Necessary and sufficient conditions for the well r²/(1 + r)⁶ to bind

In the continuum in three dimensions, H = −∇² − g v(r) (ħ = 1, mass ½), with v(r) = r²/(1 + r)⁶. For angular momenta ℓ = 0, 1, 3, 4, 6, 7 and 12, bound the coupling at which the first bound state appears.

Bounds and their coefficients are rounded outwards (lower bounds down, sufficient couplings up). The table of lower bounds and the errors come from the printed numbers.

With t = ln r and λ = ℓ + ½, a sector binds exactly when some w(t), which stands for √r times the radial function, has ∫(w′² + λ²w²) dt < g∫q w² dt, where q = r²v. Hölder's inequality and the sharp Sobolev inequality on the line then require g^p I(p) ≥ C(2λ)^(2p−1), with I(p) = ∫q^p dt and C = p^p Γ(p)²/((p − 1)^(p−1) Γ(2p)) (Glaser–Martin–Grosse–Thirring). p = 1 is Bargmann's condition. Below, y = 1 + r.

I(1) = ∫₁^∞ [1/y³ − 3/y⁴ + 3/y⁵ − 1/y⁶] dy = 1/2 − 1 + 3/4 − 1/5 = 1/20 = 0.05, so g ≥ 40λ
I(5/4) = ∫ r⁴/(1 + r)^(15/2) dr = 256/15015 ≈ 0.0170496, so g ≥ 66.987λ^(6/5)
I(3/2) = ∫ r⁵/(1 + r)⁹ dr = 1/168 ≈ 0.00595238, so g ≥ 77.753λ^(4/3)
I(2) = ∫₁^∞ [1/y⁵ − 7/y⁶ + 21/y⁷ − 35/y⁸ + 35/y⁹ − 21/y¹⁰ + 7/y¹¹ − 1/y¹²] dy = 1/4 − 7/5 + 7/2 − 5 + 35/8 − 7/3 + 7/10 − 1/11 = 1/1320 ≈ 0.000757576, so g ≥ 83.904λ^(3/2)
I(3) = ∫₁^∞ [1/y⁷ − 11/y⁸ + 55/y⁹ − 165/y¹⁰ + 330/y¹¹ − 462/y¹² + 462/y¹³ − 330/y¹⁴ + 165/y¹⁵ − 55/y¹⁶ + 11/y¹⁷ − 1/y¹⁸] dy = 1/6 − 11/7 + 55/8 − 55/3 + 33 − 42 + 77/2 − 330/13 + 165/14 − 11/3 + 11/16 − 1/17 = 1/74256 ≈ 0.0000134669, so g ≥ 81.162λ^(5/3)
I(4) = 1/3922512 ≈ 2.54939×10⁻⁷, so g ≥ 76.362λ^(7/4)
I(6) = 1/10013421600 ≈ 9.98660×10⁻¹¹, so g ≥ 69.267λ^(11/6)
p → ∞ is Hardy's bound. q peaks at r ≈ 2.00, where dq/dr = −2r³(r − 2)/(1 + r)⁷ vanishes, and q ≤ 16/729 gives g ≥ 729λ²/16.

The resulting lower bounds on g are:
ℓ | p = 1 | 5/4 | 3/2 | 2 | 3 | 4 | 6 | ∞
0 | 20.0 | 29.1 | 30.856 | 29.6 | 25.5 | 22.7 | 19.4 | 11.3
1 | 60.0 | 108 | 133 | 154.1 | 159.52 | 155.2 | 145 | 102
3 | 140 | 301 | 413 | 549 | 654 | 683.9 | 688.6 | 558
4 | 180 | 407 | 577 | 800 | 995 | 1061 | 1091.6 | 922
6 | 260 | 633 | 943 | 1390 | 1837 | 2020 | 2142 | 1925
7 | 300 | 751 | 1141 | 1723 | 2332 | 2595 | 2784 | 2562
12 | 500 | 1387 | 2255 | 3708 | 5464 | 6345 | 7104 | 7119

Martin's s-wave condition is g² ∫v dr ∫r²v dr ≥ 1. Here ∫v dr = 1/3 − 1/2 + 1/5 = 1/30 ≈ 0.0333333 and ∫r²v dr = 1 − 2 + 2 − 1 + 1/5 = 1/5 = 0.2, so g ≥ 12.2.

Any trial w gives a sufficient coupling, the left side's integral over the right's. Calogero's has a kink at r = R, and the Sobolev optimizers are smooth.
ℓ = 0: √min(r/R, R/r) with R = 2.1 gives 1/0.027181, or 36.8. √sech(ln(r/2.2)) gives (3π/8)/0.0380360, or 30.974.
ℓ = 1: min(r/R, R/r)^(3/2) with R = 2 gives 3/0.013078, or 230. sech²(3 ln(r/2.1)/4) gives (24/5)/0.0299522, or 160.26.
ℓ = 3: min(r/R, R/r)^(7/2) with R = 2 gives 7/0.0061134, or 1146. sech⁵(7 ln(r/2.1)/10) gives (512/33)/0.0224152, or 692.2.
ℓ = 4: min(r/R, R/r)^(9/2) with R = 2 gives 9/0.0048010, or 1875. sech⁵(9 ln(r/2)/10) gives (1536/77)/0.0182544, or 1092.79.
ℓ = 6: min(r/R, R/r)^(13/2) with R = 2 gives 13/0.0033506, or 3880. sech⁸(13 ln(r/2)/16) gives (32768/935)/0.01615445, or 2169.44.
ℓ = 7: min(r/R, R/r)^(15/2) with R = 2 gives 15/0.0029094, or 5156. sech⁸(15 ln(r/2)/16) gives (98304/2431)/0.0142077, or 2846.2.
ℓ = 12: min(r/R, R/r)^(25/2) with R = 2 gives 25/0.0017521, or 14269. sech⁸(25 ln(r/2)/16) gives (163840/2431)/0.00878326, or 7674.

A validated node count gives the true thresholds, and relative errors are measured from the middle of its interval. The table has them for the better upper bound and for the best finite p above. Its last columns share out the latter's loss, unless that is negligible, between the two inequalities, in the true state (uncertified).
ℓ | between | upper bound's error | p | its error | Hölder's share | Sobolev's
0 | 30.9333 and 30.9334 | 0.13% | 3/2 | 0.25% | 69% | 31%
1 | 159.969 and 159.970 | 0.18% | 3 | 0.28% | 64% | 36%
3 | 690.40 and 690.41 | 0.26% | 6 | 0.26% | 55% | 45%
4 | 1092.187 and 1092.188 | 0.055% | 6 | 0.054% | 58% | 42%
6 | 2169.059 and 2169.060 | 0.018% | 6 | 1.2% | 53% | 47%
7 | 2844.16 and 2844.17 | 0.072% | 6 | 2.1% | 52% | 48%
12 | 7586.5 and 7586.6 | 1.2% | 6 | 6.4% | 52% | 48%